The bottom of a frustrated band on an infinite decorated chain of four sites per cell

The operator cᵢ† puts a particle on site i. H is the sum of h over all shifts of the site numbers by multiples of 4. Enclose the lowest one-particle energy E₀ for
  (a) h = (c₁†c₂ + 2c₁†c₃ + 2c₂†c₃ − c₂†c₄ + c₃†c₆ − c₄†c₅ + c₄†c₈ + h.c.) + c₁†c₁
  (b) h = (−c₁†c₂ − 2c₁†c₃ + c₂†c₃ − 2c₂†c₄ − 2c₃†c₆ + c₄†c₅ − 2c₄†c₈ + h.c.) + 2c₂†c₂
  (c) h = (2c₁†c₂ + 2c₁†c₃ + 2c₂†c₃ − c₂†c₄ + c₃†c₆ + 2c₄†c₅ − c₄†c₈ + h.c.) + c₁†c₁ − c₂†c₂ + 2c₃†c₃ + 2c₄†c₄
  (d) h = (−c₁†c₂ − c₁†c₃ + 2c₂†c₃ − c₂†c₄ − c₃†c₆ + 2c₄†c₅ − c₄†c₈ + h.c.) + c₄†c₄

Bounds are rounded outwards (lower ones down, upper ones up). Percentages come from the rounded numbers as printed.

(a) For amplitudes that gain a phase z = exp(ik) per cell, H becomes
  [1, 1, 2, −z⁻¹]
  [1, 0, 2 + z⁻¹, −1]
  [2, 2 + z, 0, 0]
  [−z, −1, 0, z + z⁻¹]
Making every hopping negative can only lower E₀, as replacing ψ by |ψ| shows. The least ratio Hψ/ψ of any positive ψ is then a lower bound (Barta). With all hoppings negative and z = 1, (5, 7, 7, 5) goes to (−21, −31, −31, −22), so E₀ ≥ −31/7 ≥ −4.43.

With the true signs, and x = cos k in [−1, 1], the leading minors of H + 3.3 are
  4.3
  13.19
  −13.2x + 16.827 ≥ 3.627, least at x = 1
  −34.4x² − 7.306x + 43.4491 ≥ 1.7431, least at x = 1
The last is never negative and the others are positive, so by Sylvester's criterion E₀ ≥ −3.3. But det(H + 3.2) = −33.6x² − 10.544x + 34.1456 is −9.9984 at x = 1, so a level lies below −3.2.

Hence −3.3 ≤ E₀ ≤ −3.2, a gap of 2.9% of the upper bound's depth below the spectrum's mean (at 1/4). Numerically (uncertified) E₀ ≈ −3.2860, so the upper bound has 86% of the slack.

(b) Now H(z) is
  [0, −1, −2, z⁻¹]
  [−1, 2, 1 − 2z⁻¹, −2]
  [−2, 1 − 2z, 0, 0]
  [z, −2, 0, −2z − 2z⁻¹]
With all hoppings negative and z = 1, (5, 5, 5, 9) goes to (−24, −28, −25, −51), so E₀ ≥ −17/3 ≥ −5.67.

With the true signs, the leading minors of H + 4.8 are
  4.8
  31.64
  11.2x + 104.672 ≥ 93.472, least at x = −1
  −12.8x² − 357.728x + 382.6256 ≥ 12.0976, least at x = 1
So E₀ ≥ −4.8. But det(H + 4.7) = −11.2x² − 330.452x + 341.0641 is −0.5879 at x = 1, so a level lies below −4.7.

Hence −4.8 ≤ E₀ ≤ −4.7, a gap of 1.9% of the upper bound's depth below the spectrum's mean (at 1/2). Numerically E₀ ≈ −4.7050, so the lower bound has 95% of the slack.

(c) Now H(z) is
  [1, 2, 2, 2z⁻¹]
  [2, −1, 2 + z⁻¹, −1]
  [2, 2 + z, 2, 0]
  [2z, −1, 0, 2 − z − z⁻¹]
With all hoppings negative and z = 1, (7, 9, 6, 5) goes to (−33, −46, −29, −23), so E₀ ≥ −46/9 ≥ −5.12.

With the true signs, the leading minors of H + 3.7 are
  4.7
  8.69
  −10.8x + 31.233 ≥ 20.433, least at x = 1
  37.6x² − 137.626x + 105.6781 ≥ 5.6521, least at x = 1
So E₀ ≥ −3.7. But det(H + 3.6) = 36.8x² − 125.392x + 84.1856 is −4.4064 at x = 1, so a level lies below −3.6.

Hence −3.7 ≤ E₀ ≤ −3.6, a gap of 2.2% of the upper bound's depth below the spectrum's mean (at 1). Numerically E₀ ≈ −3.6458, so the lower bound has 54% of the slack.

(d) Now H(z) is
  [0, −1, −1, 2z⁻¹]
  [−1, 0, 2 − z⁻¹, −1]
  [−1, 2 − z, 0, 0]
  [2z, −1, 0, 1 − z − z⁻¹]
With all hoppings negative and z = 1, (7, 8, 7, 7) goes to (−29, −35, −31, −29), so E₀ ≥ −31/7 ≥ −4.43.

With the true signs, the leading minors of H + 3.2 are
  3.2
  9.24
  10.8x + 14.368 ≥ 3.568, least at x = −1
  −13.6x² + 5.424x + 26.1456 ≥ 7.1216, least at x = −1
So E₀ ≥ −3.2. But det(H + 3.1) = −12.8x² + 6.858x + 18.5231 is −1.1349 at x = −1, so a level lies below −3.1.

Hence −3.2 ≤ E₀ ≤ −3.1, a gap of 3.0% of the upper bound's depth below the spectrum's mean (at 1/4). Numerically E₀ ≈ −3.1148, so the lower bound has 85% of the slack.